Bounds from the relative motion of a pair: 8 bosons in a 3D trap at coupling 0.8

In the 3D continuum and in oscillator units, 8 bosons have H = Σ (pᵢ² + rᵢ²)/2 + Σ 0.8/rᵢⱼ, with 28 pairs. Bound the lowest energy E.

Final and intermediate bounds are rounded outwards (lower ones down, upper ones up), with their coefficients rounded in the safe direction. Gaps come from the printed bounds.

1. Hall and Post's identity. Σ pᵢ² = ((Σ pᵢ)² + Σ (pᵢ − pⱼ)²)/8, and the same holds for positions. So H is the centre of mass, at 3/2, plus 1/4 of a sum over pairs of h = −∇² + r²/4 + 3.2/r.

2. The pair. If φu > 0 and Q = r(h − ε)(φu)/φ ≥ 0, then h ≥ ε at that angular momentum, by Barta's inequality. The polynomial u is the series solution of Q = 0, cut off and rounded down.
ε = 3.38, φ = exp(−0.2r²): Q = −ru″ − (2 − 0.8r²)u′ + (3.2 − 2.18r + 0.09r³)u.
Then u = 1 + 1.6r gives Q ≥ 2.94r − 2.21r² + 0.09r³ + 0.144r⁴ ≥ r(r − 2.07)²(0.6861 + 0.144r), term by term.
ε = 3.48, φ = exp(−0.245r²): Q = −ru″ − (2 − 0.98r²)u′ + (3.2 − 2.01r + 0.0099r³)u.
Then u = 1 + 1.6r + 0.518r² gives Q ≥ 0.002r + 0.0096r² − 0.016r³ + 0.01584r⁴ + 0.005128r⁵ ≥ 0, as 0.016² ≤ 4·0.0096·0.01584.
The first polynomial gives E ≥ 3/2 + 7·3.38 = 25.16, and the last E ≥ 3/2 + 7·3.48 = 25.86.

3. A trial state. With all 8 in exp(−r²/2), the relative motion has the oscillator energy 21/2, half of it kinetic, and Σ⟨1/rᵢⱼ⟩ = 28·√(2/π) ≤ 22.341.

4. The upper bound. Stretching only the relative coordinates by t gives ⟨H⟩ ≤ 3/2 + 21/(4t²) + 21t²/4 + 17.873/t. At t = 1.35, E ≤ 27.189.

Result: 25.86 ≤ E ≤ 27.189. Relative to the trial energy's rise above the free level, 27.189 − 12 = 15.189, the gaps are 13.4% (first polynomial) and 8.7% (last polynomial). The pair's numerical solution, which guided each ε, would raise 25.86 to 26.138 (uncertified).

Second case. 8 bosons have H = Σ (pᵢ² + rᵢ²)/2 + Σ 1.2/rᵢⱼ, with 28 pairs.

1. Hall and Post's identity. Σ pᵢ² = ((Σ pᵢ)² + Σ (pᵢ − pⱼ)²)/8, and the same holds for positions. So H is the centre of mass, at 3/2, plus 1/4 of a sum over pairs of h = −∇² + r²/4 + 4.8/r.

2. The pair.
ε = 4.05, φ = exp(−0.165r²): Q = −ru″ − (2 − 0.66r²)u′ + (4.8 − 3.06r + 0.1411r³)u.
Then u = 1 + 2.4r gives Q ≥ 8.46r − 5.76r² + 0.141r³ + 0.338r⁴ ≥ r(r − 2.25)²(1.662 + 0.338r), term by term.
ε = 4.25, φ = exp(−0.23r²): Q = −ru″ − (2 − 0.92r²)u′ + (4.8 − 2.87r + 0.0384r³)u.
Then u = 1 + 2.4r + 1.44r² gives Q ≥ 0.01r + 2.232r² − 1.445r³ + 0.09216r⁴ + 0.05529r⁵ ≥ r²(r − 2.45)²(0.3630 + 0.05529r), term by term.
The first polynomial gives E ≥ 3/2 + 7·4.05 = 29.85, and the last E ≥ 3/2 + 7·4.25 = 31.25.

3. A trial state. As in the last case.

4. The upper bound. Stretching only the relative coordinates by t gives ⟨H⟩ ≤ 3/2 + 21/(4t²) + 21t²/4 + 26.810/t. At t = 1.5, E ≤ 33.52.

Result: 31.25 ≤ E ≤ 33.52. Relative to the trial energy's rise above the free level, 33.52 − 12 = 21.52, the gaps are 17.1% (first polynomial) and 10.5% (last polynomial). The pair's numerical solution would raise 31.25 to 31.62 (uncertified).

Third case. 8 bosons have H = Σ (pᵢ² + rᵢ²)/2 + Σ 1.8/rᵢⱼ, with 28 pairs.

1. Hall and Post's identity. Σ pᵢ² = ((Σ pᵢ)² + Σ (pᵢ − pⱼ)²)/8, and the same holds for positions. So H is the centre of mass, at 3/2, plus 1/4 of a sum over pairs of h = −∇² + r²/4 + 7.2/r.

2. The pair.
ε = 4.9, φ = exp(−0.115r²): Q = −ru″ − (2 − 0.46r²)u′ + (7.2 − 4.21r + 0.1971r³)u.
Then u = 1 + 3.6r gives Q ≥ 21.7r − 13.5r² + 0.197r³ + 0.709r⁴ ≥ r(r − 2.43)²(3.642 + 0.709r), term by term.
ε = 5.19, φ = exp(−0.2r²): Q = −ru″ − (2 − 0.8r²)u′ + (7.2 − 3.99r + 0.09r³)u.
Then u = 1 + 3.6r + 3.6r² gives Q ≥ 0.33r + 14.4r² − 8.52r³ + 0.324r⁴ + 0.324r⁵ ≥ r²(r − 2.65)²(2.041 + 0.324r), term by term.
ε = 5.314, φ = exp(−0.235r²): Q = −ru″ − (2 − 0.94r²)u′ + (7.2 − 3.904r + 0.0291r³)u.
Then u = 1 + 3.6r + 3.669r² + 1.312r³ gives Q ≥ 0.002r + 0.0024r² + 2.0494r³ − 1.3175r⁴ + 0.10676r⁵ + 0.038179r⁶ ≥ r³(r − 2.59)²(0.3045 + 0.038179r), term by term.
The first polynomial gives E ≥ 3/2 + 7·4.9 = 35.8, and the last E ≥ 3/2 + 7·5.314 ≥ 38.69.

3. A trial state. As in the last case.

4. The upper bound. Stretching only the relative coordinates by t gives ⟨H⟩ ≤ 3/2 + 21/(4t²) + 21t²/4 + 40.214/t. At t = 1.64, E ≤ 42.10.

Result: 38.69 ≤ E ≤ 42.10. Relative to the trial energy's rise above the free level, 42.10 − 12 = 30.1, the gaps are 20.9% (first polynomial) and 11.3% (last polynomial). The pair's numerical solution would raise 38.69 to 38.89 (uncertified).